The vertical singlet–triplet gap of HPS, by partitioning

HPS lies in the yz plane, with z pointing from P to S and H on the +y side. It has P–H = 1.46 Å, P–S = 1.95 Å and ∠HPS = 103°. Ĥ is the Coulomb Hamiltonian of 12 electrons (20 more are frozen) in 9 orbitals: 9a′² 10a′² 11a′² 12a′² 3a″² 13a′² of Hartree–Fock (RHF) in cc-pVDZ, and the 3 virtual combinations closest to the STO-3G space. Its rounded integrals define a finite-basis problem, not the continuum one. Energies are in mEh, with totals counted from E(RHF) = −738.831 Eh. The Fock levels are 9a′ −998 (62% on S), 10a′ −747 (47% on P), 11a′ −529 (39% on P), 12a′ −448 (51% on P), 3a″ −404 (63% on S), 13a′ −348 (71% on S), 4a″ 71 (63% on P), 14a′ 360 (57% on P) and 15a′ 389 (52% on P). Percentages are uncertified weights of orbitals on atoms and, below, of vectors in excitations i → a of the RHF determinant (only the largest are listed). The active orbitals are then relaxed to minimize the mean energy of the two states below (CASSCF), and keep their names.

Bound G = E(triplet) − E(singlet) between the lowest states of each spin in these orbitals (labels in Cs), from growing sets of perturbatively selected configurations. Bounds are rounded outwards. Widths are taken from the printed bounds; other table entries, intermediate steps and diagnostics use unrounded values.

As an exception, the bounds on G come from the printed bounds on the two energies. The Ritz bound U is rounded up.

Each set starts from the heaviest configuration in its spin's lowest state, as found by an untimed diagonalization. The kept configurations give a Ritz bound U, with residual r. Replacing Ĥ's block among the others by anything smaller gives a lower bound, as a small Schur complement. Two choices are a flat floor q, and a scaled diagonal U + κ(D − U), with D each configuration's mean energy. The best q and κ are found from that whole block, and proved by Cholesky factorizations. For small r, the scaled bound is usually about U − e₂/κ, where e₂ = Σr²/(D − U) is the second-order correction.

The singlet (1316 ¹A′ states) starts from RHF's occupations. Its largest second-order terms are 25.7 (3a″² → 4a″²), 11.8 (12a′ 3a″ → 4a″ 14a′) and 8.53 (11a′ 3a″ → 4a″ 14a′). With a residual norm of 281.26 and q = 98, the flat bound is 50.72 − √(47.28² + 281.26²) ≈ −234.5.
kept | ms | U | ‖r‖ | q | flat bound | e₂ | κ | scaled bound | state that limits κ
1 | 1300 | 3.5 | 281 | 98 | −234.5 | 100 | 0.31 | −173.2 | 71% 13a′² → 4a″²
6 | 1500 | −29.9 | 224 | 98 | −200.0 | 45.4 | 0.38 | −125.4 | 69% 13a′² → 4a″²
24 | 1500 | −50.1 | 173 | 215 | −142.6 | 22.1 | 0.52 | −91.7 | 50% 12a′ 13a′ → 4a″²
87 | 1300 | −69.0 | 87.3 | 310 | −96.8 | 4.47 | 0.59 | −77.7 | 17% 11a′ 12a′ → 4a″²
243 | 1300 | −72.4 | 47.3 | 585 | −76.3 | 1.07 | 0.64 | −74.3 | 24% 12a′ 13a′² → 4a″² 15a′
592 | 2600 | −73.39 | 20.4 | 683 | −73.99 | 0.169 | 0.73 | −73.64 | 30% 12a′ 13a′² → 4a″² 15a′
With 243 kept, the scaled bound is 0.73 under the uncertified −73.568, and the flat one 2.7. Plain U − e₂ is no bound: with 24 kept it gives −72.2, above that −73.568.

The triplet (1722 ³A″ states) starts from 13a′ → 4a″. Its largest second-order terms are 10.0 (3a″ 13a′ → 4a″²), 6.99 (12a′ 3a″ → 4a″²) and 6.79 (11a′ 12a′ → 4a″ 14a′). With a residual norm of 266.08 and q = 61, the flat bound is 51.07 − √(9.93² + 266.08²) ≈ −215.2.
kept | ms | U | ‖r‖ | q | flat bound | e₂ | κ | scaled bound | state that limits κ
1 | 3300 | 41.2 | 266 | 61 | −215.2 | 94.7 | 0.14 | −168.5 | 85% 12a′ → 4a″
7 | 3800 | 20.1 | 228 | 71 | −196.0 | 50.1 | 0.28 | −111.6 | 88% 12a′ → 4a″
28 | 3100 | 3.5 | 191 | 76 | −159.5 | 30.3 | 0.36 | −70.1 | 86% 12a′ → 4a″
106 | 2200 | −15.5 | 122 | 86 | −168.7 | 10.6 | 0.46 | −40.0 | 86% 12a′ → 4a″
305 | 3400 | −24.8 | 58.5 | 321 | −37.3 | 1.81 | 0.66 | −27.8 | 41% 3a″ → 14a′
776 | 5600 | −26.40 | 24.6 | 705 | −27.30 | 0.258 | 0.70 | −26.80 | 10% 12a′ 3a″² → 4a″ 14a′ 15a′
With 305 kept, the scaled bound is 1.1 under the uncertified −26.673, and the flat one 11. Plain U − e₂ is no bound: with 106 kept it gives −26.1, above that −26.673. Ignoring the signs outside the kept 305, as Gershgorin's discs do, would cut κ from 0.66 to −0.78.

Factorizations show that no other symmetry of either spin in this space falls below its bound. Row by row, with the better lower bound, G lies in [−172.0, 214.4], [−81.7, 145.5], [−20.0, 95.2], [29.0, 62.2], [44.6, 49.5] and [46.59, 47.24]. The last is [1.267, 1.286] eV, with a width of 1.4% of the uncertified |G| = 46.90 mEh. In this space the singlet is lower, as row 4 is the first to show.

Varying ∠HPS, with new orbitals and about 45% kept:
∠HPS | singlet | energy | triplet | energy | G
90° | ¹A′, 91% RHF's occupations | [−67.30, −67.08] | ³A″, 91% 13a′ → 4a″ | [−24.29, −23.89] | [42.79, 43.41]
103° | ¹A′, 91% RHF's occupations | [−73.64, −73.39] | ³A″, 92% 13a′ → 4a″ | [−26.80, −26.40] | [46.59, 47.24]
110° | ¹A′, 91% RHF's occupations | [−71.95, −71.68] | ³A″, 92% 13a′ → 4a″ | [−26.31, −25.91] | [45.37, 46.04]
130° | ¹A′, 90% RHF's occupations | [−50.06, −49.74] | ³A″, 92% 13a′ → 4a″ | [−19.08, −18.64] | [30.66, 31.42]
150° | ¹A′, 88% RHF's occupations | [−7.23, −6.87] | ³A″, 92% 13a′ → 4a″ | [−2.29, −1.84] | [4.58, 5.39]
170° | ¹A′, 78% RHF's occupations | [48.31, 48.75] | ³A″, 88% 13a′ → 4a″ | [24.42, 24.92] | [−24.33, −23.39]

So G is higher at 103° than at any other value shown, and it has opposite signs at 150° and 170°.